Casimir bounds for Mn₁₆ as a polyhedron of 4 triangles and 12 quadrilaterals

Sites 1, 3, 5, 7, 11, 12, 14, 16 are Mn³⁺ (s = 2); sites 2, 4, 6, 8, 9, 10, 13, 15 are Mn⁴⁺ (s = 3/2). H = Σ J Sᵢ·Sⱼ over 30 bonds (model values, cm⁻¹):
J = 40 on 1–2, 1–9, 2–3, 3–4, 4–5, 5–6, 6–7, 7–8, 8–11, 9–16, 10–11, 10–12, 12–13, 13–14, 14–15, 15–16
J = 30 on 2–8, 4–13, 4–15, 6–13, 8–9, 9–10
J = −8 on 1–3, 3–7, 3–16, 5–7, 7–12, 11–12, 12–16, 14–16
Bound E₀, the lowest of its 2.6×10¹⁰ energies, by splitting H into solvable pieces.

Bounds, including those in the coupled state's steps, are rounded outwards (lower ones down, upper ones up). Gaps, the slack and its shares come from the printed numbers.

If H is a sum of pieces, E₀ is at least the sum of their lowest eigenvalues. S(A) sums the spins on the sites A, so S(A)² = Σ s(s+1) + 2Σ Sᵢ·Sⱼ. Two such spins of sizes a and b, coupled to c (written a ⊗ b → c), have S(A)·S(B) = [c(c+1) − a(a+1) − b(b+1)]/2. Images are under the 4 symmetries generated by (1 5 11 14)(2 6 10 15)(3 7 12 16)(4 8 13 9).

Minimizing each bond, E₀ ≥ −16×40×(3/2)×(2 + 1) − 8×8×2×2 − 6×30×(3/2)×(3/2 + 1) = −3811. That would need S₄·S(3,5,13,15) = −2×4.5 − 2×3.75 = −16.5, below its minimum −12.

A star is a site with some of its neighbours. A linear program shares the couplings among stars:
  5 S₄·S(3,5,13,15) ≥ −5×(3/2)×(7 + 1) = −60; likewise S₈·S(2,7,9,11), S₉·S(1,8,10,16) and S₁₃·S(4,6,12,14)
  10 S₄·S(3,5,13) ≥ −10×(3/2)×(11/2 + 1) = −97.5; likewise S₈·S(7,9,11), S₉·S(1,8,16) and S₁₃·S(4,12,14)
  25 S₄·S(3,5,15) ≥ −25×(3/2)×(11/2 + 1) = −243.75; likewise S₈·S(2,7,11), S₉·S(1,10,16) and S₁₃·S(6,12,14)
  40 S₂·S(1,3) ≥ −40×(3/2)×(4 + 1) = −300; likewise S₆·S(5,7), S₁₀·S(11,12) and S₁₅·S(14,16)
  −8 S₁·S₃ ≥ −8×2×2 = −32; likewise S₅·S₇, S₁₁·S₁₂ and S₁₄·S₁₆
  −8 S₃·S₇ ≥ −8×2×2 = −32; likewise S₃·S₁₆, S₇·S₁₂ and S₁₂·S₁₆
Pairs in several pieces get their full J: 25 + 10 + 5 = 40 on 1–9, 3–4; 25 + 5 = 30 on 2–8; 2×10 + 2×5 = 30 on 4–13 (and pairs equivalent by symmetry). So E₀ ≥ −4×60 − 4×97.5 − 4×243.75 − 4×300 − 4×32 − 4×32 = −3061. Triangles such as S(1,2,3)² gain nothing. Bicliques such as S(1,8)·S(2,9) gain nothing.

S(A)², S(B)² and S(A)·S(B) commute, so mixed pieces are solvable too, bonded or not:
  −6 S(1,9)·S(7,8) + 2.4 S(1,9)² + 2.4 S(7,8)² is least at 7/2 ⊗ 7/2 → 7: −6×12.25 + 2.4×15.75 + 2.4×15.75 = 2.1 [4 images]
  30 S₂·S(1,3,8) + 4 S(1,3,8)² is least at 3/2 ⊗ 11/2 → 4: 30×(−9.75) + 4×35.75 = −149.5 [4 images]
  21 S₄·S(3,5,13) + 3 S(3,5,13)² is least at 3/2 ⊗ 9/2 → 3: 21×(−8.25) + 3×24.75 = −99 [4 images]
  −7.8 S₁·S(3,16) + 1.95 S(3,16)² is least at 2 ⊗ 4 → 6: −7.8×8 + 1.95×20 = −23.4 [4 images]
  10 S₂·S(1,3) + 1.85 S(1,3)² is least at 3/2 ⊗ 4 → 5/2: 10×(−7.5) + 1.85×20 = −38 [4 images]
  −11.9 S₃·S(1,7) + 3 S(1,7)² is least at 2 ⊗ 3 → 5: −11.9×6 + 3×12 = −35.4 [4 images]
  14.2 S₄·S(3,5) + 0.9 S(3,5)² is least at 3/2 ⊗ 4 → 5/2: 14.2×(−7.5) + 0.9×20 = −88.5 [4 images]
  −8 S₁·S₈ ≥ −8×2×(3/2) = −24; likewise S₄·S₁₄, S₅·S₁₃ and S₉·S₁₁
  −8 S₃·S₈ ≥ −8×2×(3/2) = −24; likewise S₄·S₁₆, S₇·S₁₃ and S₉·S₁₂
Pairs in several pieces get their full J: 30 + 10 = 40 on 1–2, 2–3; 8 + 3.7 − 7.8 − 11.9 = −8 on 1–3; 6 − 6 = 0 on 1–7, 3–13; 8 + 6 − 6 − 8 = 0 on 1–8; 21 + 14.2 + 4.8 = 40 on 1–9, 3–4; 6 + 1.8 − 7.8 = 0 on 1–16; 3.9 − 11.9 = −8 on 3–7; 8 − 8 = 0 on 3–8; 2×21 − 2×6 = 30 on 4–13 (and pairs equivalent by symmetry). Subtract the squares' s(s+1) terms, 136.8×6 + 47.2×3.75 = 997.8. So E₀ ≥ 4×2.1 − 4×149.5 − 4×99 − 4×23.4 − 4×38 − 4×35.4 − 4×88.5 − 4×24 − 4×24 − 997.8 = −2916.6.

Any state's mean energy bounds E₀ from above. A collinear state with 2, 5, 7, 9, 11, 12, 13, 15 down frustrates 3–4, 3–7, 12–13, 12–16 and gives −14×120 − 6×67.5 − 6×32 + 2×32 + 2×120 = −1973. In a coupled state Sᵢ acts as gᵢS(A) (projection theorem), with g = 1 at first. Joining A to B adds the energy K times the product S(A)·S(B), where K = Σ J gᵢgⱼ over the bonds between them:
  Align S(1,8) to 7/2: g = 3/7 for s = 3/2 and 4/7 for s = 2.
  Align S(4,14,16) to 11/2: g = 3/11 for s = 3/2 and 4/11 for s = 2, inner bonds −8×4 = −32.
  Align S(5,13) to 7/2: g = 3/7 for s = 3/2 and 4/7 for s = 2.
  Align S(7,9) to 7/2: g = 3/7 for s = 3/2 and 4/7 for s = 2.
  Align S(11,12) to 4: g = 1/2, inner bonds −8×4 = −32.
  S(4,14,16) with S₁₅, 11/2 ⊗ 3/2 → 4: product (20 − 35.75 − 3.75)/2 = −9.75, K = 30×(3/11) + 2×40×(4/11) = 410/11, energy −7995/22; g scales by (35.75 − 9.75)/20 = 13/10 and −3/10.
  S(4,14,15,16) with S₆, 4 ⊗ 3/2 → 11/2: product (35.75 − 20 − 3.75)/2 = 6, K = 0, energy 0; g scales by (20 + 6)/35.75 = 8/11 and 3/11.
  S(4,6,14,15,16) with S(5,13), 11/2 ⊗ 7/2 → 2: product (6 − 35.75 − 15.75)/2 = −22.75, K = 40×(156/605)×(4/7) + 30×(156/605)×(3/7) + 40×(3/11)×(4/7) + 30×(3/11)×(3/7) + 40×(208/605)×(3/7) = 3006/121, energy < −565.17; g scales by (35.75 − 22.75)/6 = 13/6 and −7/6.
  S₁₀ with S(11,12), 3/2 ⊗ 4 → 5/2: product (8.75 − 3.75 − 20)/2 = −7.5, K = 2×40×(1/2) = 40, energy −300; g scales by (3.75 − 7.5)/8.75 = −3/7 and 10/7.
  S(4,5,6,13,14,15,16) with S(7,9), 2 ⊗ 7/2 → 3/2: product (3.75 − 6 − 15.75)/2 = −9, K = −8×(−2/3)×(4/7) + 40×(4/7)×(13/22) + 40×(3/7)×(1352/1815) > 29.323, energy < −263.90; g scales by (6 − 9)/3.75 = −4/5 and 9/5.
  S(1,8) with S(4,5,6,7,9,13,14,15,16), 7/2 ⊗ 3/2 → 2: product (6 − 15.75 − 3.75)/2 = −6.75, K = 40×(4/7)×(27/35) + 40×(3/7)×(36/35) + 30×(3/7)×(27/35) = 2214/49, energy −29889/98; g scales by (15.75 − 6.75)/6 = 3/2 and −1/2.
  S(1,4…9,13,14,15,16) with S₃, 2 ⊗ 2 → 4: product (20 − 6 − 6)/2 = 4, K = −8×(6/7) + 40×(676/3025) − 8×(−18/35) − 8×(2704/9075) < 3.813, energy < 15.26; g scales by 1/2 and 1/2.
  S(1,3…9,13,14,15,16) with S₂, 4 ⊗ 3/2 → 5/2: product (8.75 − 20 − 3.75)/2 = −7.5, K = 40×(3/7) + 40×(1/2) + 30×(9/28) = 655/14, energy −9825/28; g scales by (20 − 7.5)/8.75 = 10/7 and −3/7.
  S(1…9,13,14,15,16) with S(10,11,12), 5/2 ⊗ 5/2 → 0: product (0 − 8.75 − 8.75)/2 = −8.75, K = −8×(−18/49)×(5/7) + 40×(45/98)×(5/7) + 30×(−3/7)×(−27/98) + 40×(−1/7)×(5/7) − 8×(2704/12705)×(5/7) > 13.463, energy < −117.80.
So E₀ ≤ −2×32 − 7995/22 − 565.17 − 300 − 263.90 − 29889/98 + 15.26 − 9825/28 − 117.80 < −2314.9, with S = 0.

method | certified E₀ | relative gap to −2593.2
30 bonds | ≥ −3811.0 | 47%
+ 180 stars | ≥ −3061.0 | 18%
+ 4 triangles | ≥ −3061.0 | 18%
+ 13 bicliques | ≥ −3061.0 | 18%
36 pieces as above | ≥ −2916.6 | 12%
best mixed pieces found on pairs, ≤ 6 connected sites, stars or bicliques (1 s) | ≥ −2815.9 | 8.6%
SDP, ⟨O†O⟩ ≥ 0 for O linear in the spins (32 moments, <0.1 s) | ≥ −3543.1 | 37%
SDP, O quadratic (1872 moments, 7 s) | ≥ −2629.3 | 1.4%
collinear | ≤ −1973.0 | 24%
coupled | ≤ −2314.9 | 11%
matrix-product state (80 multiplets kept, S = 0, 4 s) | ≤ −2593.2 | 0

Uncertified ⟨Sᵢ·Sⱼ⟩, averaged over images, in the matrix-product state (coupled state in brackets): −3.59 (−3.51) on 1–2, 3.12 (3.71) on 1–3, −3.39 (−3.14) on 1–9, −3.34 (−3.52) on 2–3, −1.93 (−2.19) on 2–8, −2.96 (−1.02) on 3–4, −0.01 (0.03) on 3–7, −2.29 (−2.37) on 4–13. The last split's slack, −2593.2 + 2916.6 = 323.4, divides among its pieces by how far their means in that state (from unrounded correlations) exceed their minima:
piece | mean | minimum | share with images
−11.9 S₃·S(1,7) + 3 S(1,7)² | −15.2 | −35.4 | 25%
14.2 S₄·S(3,5) + 0.9 S(3,5)² | −75.3 | −88.5 | 16%
−6 S(1,9)·S(7,8) + 2.4 S(1,9)² + 2.4 S(7,8)² | 14.5 | 2.1 | 15%
−8 S₃·S₈ | −12.6 | −24 | 14%
21 S₄·S(3,5,13) + 3 S(3,5,13)² | −90.9 | −99 | 10%
30 S₂·S(1,3,8) + 4 S(1,3,8)² | −143.8 | −149.5 | 7%
−7.8 S₁·S(3,16) + 1.95 S(3,16)² | −18.6 | −23.4 | 6%
10 S₂·S(1,3) + 1.85 S(1,3)² | −35.5 | −38 | 3%
−8 S₁·S₈ | −21.5 | −24 | 3%
Rounding makes the shares total 99%.